Proving the ground-state spin of a linear bridge between formally t₂g³ and t₂g⁴ ions as the crystal field varies

The cluster has eight orbitals and 11 electrons, with model parameters in eV:
- ions A and B: orbitals xz, yz and xy at ε = −12; U = 6, J = 1
- ligand L: orbitals x and y at ε = 0; no interaction
Each atom has Σ εᵢnᵢ + U Σ nᵢ↑nᵢ↓, plus Kanamori's (U − 5J/2)nᵢnⱼ − 2J Sᵢ·Sⱼ + J(c†ᵢ↑c†ᵢ↓cⱼ↓cⱼ↑ + h.c.) for each pair of its orbitals. The hopping −t Σσ (c†ᵢσ cⱼσ + h.c.) has t = 0.6 for A(xz)–L(x), A(yz)–L(y), B(xz)–L(x) and B(yz)–L(y).

Let H(λ) be this Hamiltonian with λ eV added to the levels of A(xz) and B(xz). E(S) is the finite model's lowest energy with 11 electrons and total spin S. Which spin is lowest at each point of 1.5 ≤ λ ≤ 5?

Lower bounds are rounded down, intervals where the spin is proved are rounded inwards, and those that contain a crossing outwards. Percentages come from the printed intervals.

Values on a grid prove nothing in between, but each E is a minimum of functions linear in λ, and so is concave. It therefore lies above the chord through any two lower bounds, between their points, and below the straight line ⟨H(λ)⟩ of any one trial state, whose slope is that state's occupation of the raised orbitals. The lower bounds below come from verified Cholesky factorizations (the numbers of multiplets are 1008 for S = 1/2, 504 for S = 3/2 and 56 for S = 5/2; 4.0 s in all), and the lines from the lowest state at each point, rounded upwards.

λ | E(1/2) ≥ | line above E(1/2) | E(3/2) ≥ | line above E(3/2) | E(5/2) ≥ | line above E(5/2)
1.5 | −49.4045 | −52.4578 + 2.0356λ | −49.4200 | −52.4703 + 2.0336λ | −49.4579 | −52.5044 + 2.0311λ
2 | −48.3886 | −52.4453 + 2.0284λ | −48.4049 | −52.4589 + 2.0271λ | −48.4440 | −52.4943 + 2.0253λ
2.5 | −47.3758 | −52.4337 + 2.0232λ | −47.3927 | −52.4481 + 2.0223λ | −47.4325 | −52.4847 + 2.021λ
2.65 | −47.0724 | −52.4304 + 2.022λ | −47.0894 | −52.4451 + 2.0211λ | −47.1294 | −52.482 + 2.0199λ
2.72 | −46.9309 | −52.4289 + 2.0214λ | −46.9779 | −50.0324 + 1.123λ | −46.9880 | −52.4807 + 2.0195λ
3 | −46.3761 | −47.1666 + 0.2636λ | −46.6657 | −49.9893 + 1.108λ | −46.4228 | −52.4758 + 2.0177λ
3.34 | −46.2946 | −47.0227 + 0.2181λ | −46.2916 | −49.9423 + 1.0931λ | −45.7371 | −52.4701 + 2.0159λ
5 | −46.0447 | −46.5633 + 0.1038λ | −44.5170 | −49.7727 + 1.0512λ | −42.3961 | −52.4466 + 2.0102λ

The lines above E(1/2) from λ = 3.34 and 5 meet at λ ≈ 4.0192, at a height of −46.1461. The nearest rival chord, under E(3/2), is at −45.5655 there and clears both ends too, so S = 1/2 on that whole interval. Between λ = 2.72 and 3, the chord under E(3/2) minus the line −52.4807 + 2.0195λ above E(5/2) goes from 0.00976 to −0.2435, which gives S = 5/2 from 2.72 up to 2.730. Between λ = 3 and 3.34, the chord under E(1/2) minus the line −49.9893 + 1.108λ above E(3/2) goes from 0.2892 to −0.00602, which gives S = 3/2 from 3 up to 3.333. Between λ = 5 and 3.34, the chord under E(3/2) minus the line −46.5633 + 0.1038λ above E(1/2) goes from 1.5273 to −0.074992, which gives S = 1/2 from 5 down to 3.418. The points were chosen one at a time, each near the middle of a long stretch that was still open. Using every interval's chords and the lines from its two ends, they decide this much:

point added | proved | share of the range left open
1.5 and 5 | S = 5/2 on (1.5, 1.54); S = 1/2 on (3.83, 5) | 65%
3 | S = 5/2 on (1.5, 1.69); S = 3/2 on (2.74, 3.3); S = 1/2 on (3.36, 5) | 32%
2 | S = 5/2 on (1.5, 2.13); S = 3/2 on (2.74, 3.3); S = 1/2 on (3.36, 5) | 19%
2.5 | S = 5/2 on (1.5, 2.56); S = 3/2 on (2.74, 3.3); S = 1/2 on (3.36, 5) | 6.9%
2.65 | S = 5/2 on (1.5, 2.699); S = 3/2 on (2.734, 3.306); S = 1/2 on (3.358, 5) | 2.5%
3.34 | S = 5/2 on (1.5, 2.699); S = 3/2 on (2.734, 3.336); S = 1/2 on (3.338, 5) | 1.1%
2.72 | S = 5/2 on (1.5, 2.7308); S = 3/2 on (2.7314, 3.3361); S = 1/2 on (3.3371, 5) | 0.046%

The sextet and the quartet cross somewhere in 2.7308 ≤ λ ≤ 2.7314. At λ = 2.72 their lines' slopes are 2.0195 and 1.123, so raising λ favours the quartet. The quartet and the doublet cross somewhere in 3.3361 ≤ λ ≤ 3.3371. At λ = 3.34 their lines' slopes are 1.0931 and 0.2181, so raising λ favours the doublet.